The order of the low levels of HeH₃³⁺ (triangle with a tail, R = 1.5 bohr)

Two electrons move in the continuum around fixed nuclei: H(1), H(2) and H(3) form an equilateral triangle of side R, and He is a distance R beyond H(3), on the line from the triangle's centre, where R = 1.5. In atomic units Ĥ = h₁ + h₂ + 1/r₁₂, with h = −∇²/2 − 1/r_H(1) − 1/r_H(2) − 1/r_H(3) − 2/r_He. Energies omit the nuclear repulsion, 3·1/1.5 + 2/1.5 + 2·2/2.898 ≈ 4.714. The point group is C2v, with H(1) at (0, 0.75, −1.38), H(2) at (0, −0.75, −1.38), H(3) at (0, 0, −0.08) and He at (0, 0, 1.42). Levels are numbered 1¹A₁, 2¹A₁, … in each sector. How much of their order can be proved?

Bounds are rounded outwards (lower ones down, upper ones up). Gaps come from the printed numbers.

The states of h below −0.64 are counted by the eigenvalues above 1 of its Birman–Schwinger kernel. Expanding that in 2024 Sturmians, with a bound on the rest, shows that eigenvalue number 28 is at most 0.966, so there are only 27: 12×a₁ + 6×b₂ + 6×b₁ + 3×a₂. Gaussian orbitals |i⟩ approximate those, and 2×b₂ + 2×b₁ + 3×a₁ more allow for correlation. Bounds on their residuals prove h ≥ Σ eᵢ|i⟩⟨i| − 0.64(1 − P), where P projects on all 34. These are the main ones used below, with their radius about the centre of charge, their mean inverse distance from each kind of centre (which shows where they sit) and their e:

orbital | √⟨r²⟩ | ⟨1/r_H(1)⟩ | ⟨1/r_H(3)⟩ | ⟨1/r_He⟩ | e
1a₁ | 1.44 | 0.42 | 0.88 | 1.75 | −3.464
2a₁ | 1.49 | 0.86 | 0.99 | 0.76 | −2.811
1b₂ | 1.90 | 0.73 | 0.65 | 0.45 | −1.921
3a₁ | 1.88 | 0.75 | 0.92 | 0.65 | −1.907
1b₁ | 2.0 | 0.47 | 0.64 | 0.55 | −1.756
2b₂ | 2.3 | 0.53 | 0.51 | 0.57 | −1.460
4a₁ | 2.7 | 0.36 | 0.47 | 0.53 | −1.406
2b₁ | 2.6 | 0.45 | 0.46 | 0.49 | −1.300
5a₁ | 3.2 | 0.38 | 0.42 | 0.46 | −1.209

Without repulsion a configuration has its bare energy, the sum of its e. A state with an electron outside P is only known to lie above −3.464 − 0.64 = −4.104, a ceiling on every bound from these orbitals. Bazley's projection restores part of the repulsion: by Cauchy–Schwarz, 1/r₁₂ is at least the operator that is (Q r₁₂ Q)⁻¹ on a set Q of configurations and 0 elsewhere, so that replacement lowers every level. Here Q holds all 1156 products, and the true Ĥ in the same space gives upper bounds (36 s). Each gap is relative to the level's distance below the one-electron ion at −3.462.

level | leading configuration (uncertified) | its bare energy | lower | upper | gap
1¹A₁ | (1a₁)² 76% | −3.464 − 3.464 = −6.928 | −6.087 | −6.049 | 1.5%
1³A₁ | 1a₁ 2a₁ 98% | −3.464 − 2.811 = −6.275 | −5.817 | −5.808 | 0.38%
2¹A₁ | 1a₁ 2a₁ 68% | −3.464 − 2.811 = −6.275 | −5.562 | −5.492 | 3.4%
1³B₂ | 1a₁ 1b₂ 96% | −3.464 − 1.921 = −5.385 | −4.963 | −4.952 | 0.74%
3¹A₁ | (2a₁)² 89% | −2.811 − 2.811 = −5.622 | −4.956 | −4.907 | 3.4%
1¹B₂ | 1a₁ 1b₂ 92% | −3.464 − 1.921 = −5.385 | −4.939 | −4.924 | 1.0%
2³A₁ | 1a₁ 3a₁ 96% | −3.464 − 1.907 = −5.371 | −4.894 | −4.876 | 1.3%
1³B₁ | 1a₁ 1b₁ 94% | −3.464 − 1.756 = −5.220 | −4.756 | −4.745 | 0.86%
4¹A₁ | 1a₁ 3a₁ 76% | −3.464 − 1.907 = −5.371 | −4.754 | −4.685 | 5.6%
1¹B₁ | 1a₁ 1b₁ 88% | −3.464 − 1.756 = −5.220 | −4.716 | −4.698 | 1.5%
3³A₁ | 1a₁ 4a₁ 92% | −3.464 − 1.406 = −4.870 | −4.478 | −4.469 | 0.89%
2³B₂ | 1a₁ 2b₂ 90% | −3.464 − 1.460 = −4.924 | −4.471 | −4.449 | 2.2%
5¹A₁ | 1a₁ 4a₁ 78% | −3.464 − 1.406 = −4.870 | −4.451 | −4.428 | 2.4%
2¹B₂ | 1a₁ 2b₂ 81% | −3.464 − 1.460 = −4.924 | −4.432 | −4.396 | 3.9%
2³B₁ | 1a₁ 2b₁ 88% | −3.464 − 1.300 = −4.764 | −4.361 | −4.346 | 1.7%
2¹B₁ | 1a₁ 2b₁ 78% | −3.464 − 1.300 = −4.764 | −4.339 | −4.315 | 2.8%
4³A₁ | 1a₁ 5a₁ 84% | −3.464 − 1.209 = −4.673 | −4.321 | −4.309 | 1.4%

The same calculation puts every other level at −4.296 or above, so exactly 9·1 + 8·3 = 33 states lie lower, counting each level's spin and spatial degeneracy. The proved order is 1¹A₁ < 1³A₁ < 2¹A₁ < {1³B₂, 3¹A₁, 1¹B₂} < 2³A₁ < {1³B₁, 4¹A₁, 1¹B₁} < {3³A₁, 2³B₂, 5¹A₁, 2¹B₂} < 2³B₁ < {2¹B₁, 4³A₁}, with chains of overlapping enclosures in braces. Within braces, 1³B₂ lies below 1¹B₂; 1³B₁ lies below 1¹B₁; 3³A₁ lies below 5¹A₁ and 2¹B₂; 2³B₂ lies below 2¹B₂. Repulsion puts 3³A₁ below 2¹B₂, although 1a₁ 4a₁ starts 0.054 above 1a₁ 2b₂.

Separate Temple–Lehmann bounds with correlated Gaussians narrow 1¹A₁ to [−6.0536019, −6.0535127], 1³A₁ to [−5.8094418, −5.8094039], 2¹A₁ to [−5.50161, −5.50130] and 1³B₂ to [−4.954043, −4.953826].

Where one configuration makes up at least half of both a triplet and a singlet of the same symmetry, the best of these enclosures test Hund's rule. The means are those of the pure configuration in each spin:

configuration | levels | ⟨r₁₂⟩ | ⟨1/r₁₂⟩ | singlet − triplet | lower level
1a₁ 2a₁ | 1³A₁, 2¹A₁ | 2.35, 1.85 | 0.484, 0.800 | [0.3077939, 0.3081418] | triplet
1a₁ 1b₂ | 1³B₂, 1¹B₂ | 2.51, 2.38 | 0.458, 0.524 | [0.014826, 0.030043] | triplet
1a₁ 3a₁ | 2³A₁, 4¹A₁ | 2.42, 2.27 | 0.509, 0.695 | [0.122, 0.209] | triplet
1a₁ 1b₁ | 1³B₁, 1¹B₁ | 2.29, 2.11 | 0.510, 0.607 | [0.029, 0.058] | triplet
1a₁ 4a₁ | 3³A₁, 5¹A₁ | 2.69, 2.65 | 0.430, 0.499 | [0.018, 0.050] | triplet
1a₁ 2b₂ | 2³B₂, 2¹B₂ | 2.43, 2.32 | 0.499, 0.585 | [0.017, 0.075] | triplet
1a₁ 2b₁ | 2³B₁, 2¹B₁ | 2.75, 2.69 | 0.443, 0.496 | [0.007, 0.046] | triplet